Closed-walk bounds for the Γ-matrix Kitaev model on a five-coordinated tetragonal net, K = (1, 1, 1)

Spins 3/2, each with five anticommuting Hermitian matrices Γ that square to 1, sit on an infinite five-coordinated tetragonal net. Its 3D cell has four sites (A1 to A4), and A2(0,1,1) is A2 shifted by (0,1,1) cells. Each cell's ten bonds form three symmetry classes:
class 1, K₁ = 1: A1–A2, A1–A2(0,1,1), A3–A4, A3–A4(−1,−1,0) (making chains)
class 2, K₂ = 1: A1–A2(0,0,1), A1–A2(1,1,1), A3–A4(0,−1,0), A3–A4(0,0,1) (making chains)
class 3, K₃ = 1: A1–A4(−1,0,0), A2–A3 (making dimers)
A site uses a different Γ for each of its bonds in H = Σ K ΓᵢΓⱼ. Bound the ground-state energy per site, e, without assuming a flux sector.

Bounds are rounded outwards (lower ones down, upper ones up). Gaps come from the printed bounds.

Kitaev's mapping turns H into free Majorana fermions with conserved bond signs uᵢⱼ = −uⱼᵢ = ±1. For the best signs, e = −⟨|ε|⟩/2, averaged over the eigenvalues ε of Mᵢⱼ = iKuᵢⱼ. Row sums show |ε| ≤ 5. The moments μₙ = ⟨εⁿ⟩ count closed walks, and odd loops cancel against their reverses. Let w₁, w₂, w₃, w₄, w₅ be the mean product of iu around these loops, from −1 (π flux) to 1:
w₁: A1–A2–A3–A4–A3(0,1,0)–A4(−1,0,0), eight hexagons a cell
w₂: A1–A2–A3–A4(0,0,1)–A3(0,0,1)–A2(0,0,1), eight hexagons a cell
w₃: A3–A4–A3(1,1,0)–A4(1,0,0)–A3(1,0,0)–A4(0,−1,0), four hexagons a cell
w₄: A3–A4–A3(0,1,0)–A4(0,1,1)–A3(0,1,1)–A4(0,0,1), four hexagons a cell
w₅: A1–A2–A3–A4(0,0,1)–A3(0,1,1)–A2(0,1,1), four hexagons a cell
With ΣK² = 5 at A1,
  μ₂ = 5
  μ₄ = 45
  μ₆ = 485 + 24w₁ + 24w₂ + 12w₃ + 12w₄ + 12w₅
  μ₈ = 5725 + 768w₁ + 768w₂ + 384w₃ + 384w₄ + 384w₅ + 464v
where −1 ≤ v ≤ 1 averages the 116 further loops a cell that 8 steps can trace.

Cauchy–Schwarz gives e ≥ −√μ₂/2 ≥ −1.1181. An even polynomial that touches t = |ε| from above at 2 and 4 uses more:
  2816 + 1200t² − 48t⁴ + t⁶ − 3456t = (t − 2)²(t − 4)²(44 + 12t + t²) ≥ 0.
Averaging gives 3456⟨|ε|⟩ ≤ 7141 + 24w₁ + 24w₂ + 12w₃ + 12w₄ + 12w₅, which is at most 7225, at w₁ = 1, w₂ = 1, w₃ = 1, w₄ = 1 and w₅ = 1. So e ≥ −7225/6912 > −1.0453.

For a trial sector, take u = 1 along each bond as listed, but −1 on A3–A4(−1,−1,0) and A1–A2(1,1,1), repeated in every cell. Then w₁ = 1, w₂ = 1, w₃ = 1, w₄ = 1 and w₅ = 1, and this sector has μ₄ = 45 and μ₆ = 569. Hölder's inequality gives e ≤ −√(μ₂³/μ₄)/2 ≤ −0.8333, and polynomials under |ε| of degree 8 and 32 give −0.9425 and −1.0026. An uncertified band sum is −1.0073.

Any even polynomial above |ε| on [0, 5] bounds e from below once every loop is given its worst flux. A linear program picks one of each degree, and Sturm's theorem checks it. The last two columns describe the uncertified optimum, and like the gap they use the loop relations.
degree | loop types | e ≥ | with loop relations | relative gap to −1.0026 | touches at t | w₁, w₂, w₃, w₄
2 | 0 | −1.1181 | −1.1181 | 12% | 2.2 | –
4 | 0 | −1.0715 | −1.0715 | 6.9% | 2.0, 5.0 | –
6 | 5 | −1.0409 | −1.0409 | 3.8% | 1.7, 3.8 | 1, 1, 1, 1
8 | 15 | −1.0408 | −1.0306 | 2.8% | 1.5, 3.3, 5.0 | 1, 1, 1, 1
10 | 116 | −1.0408 | −1.0217 | 1.9% | 1.3, 2.8, 4.4 | 1, 1, 1, 1
The 2460 loop relations at degree 10 are among the linear inequalities that follow when two loops' signs fix that of a third.

The best lower bound is the table's entry for degree 10 with loop relations, from a separate polynomial that isn't printed. So −1.0217 ≤ e ≤ −1.0026. The 0.0191 between the bounds is too wide for this energy argument to fix the sign of w₁, w₂ or w₃. Only w₁, w₂ and w₃ were tested in this way.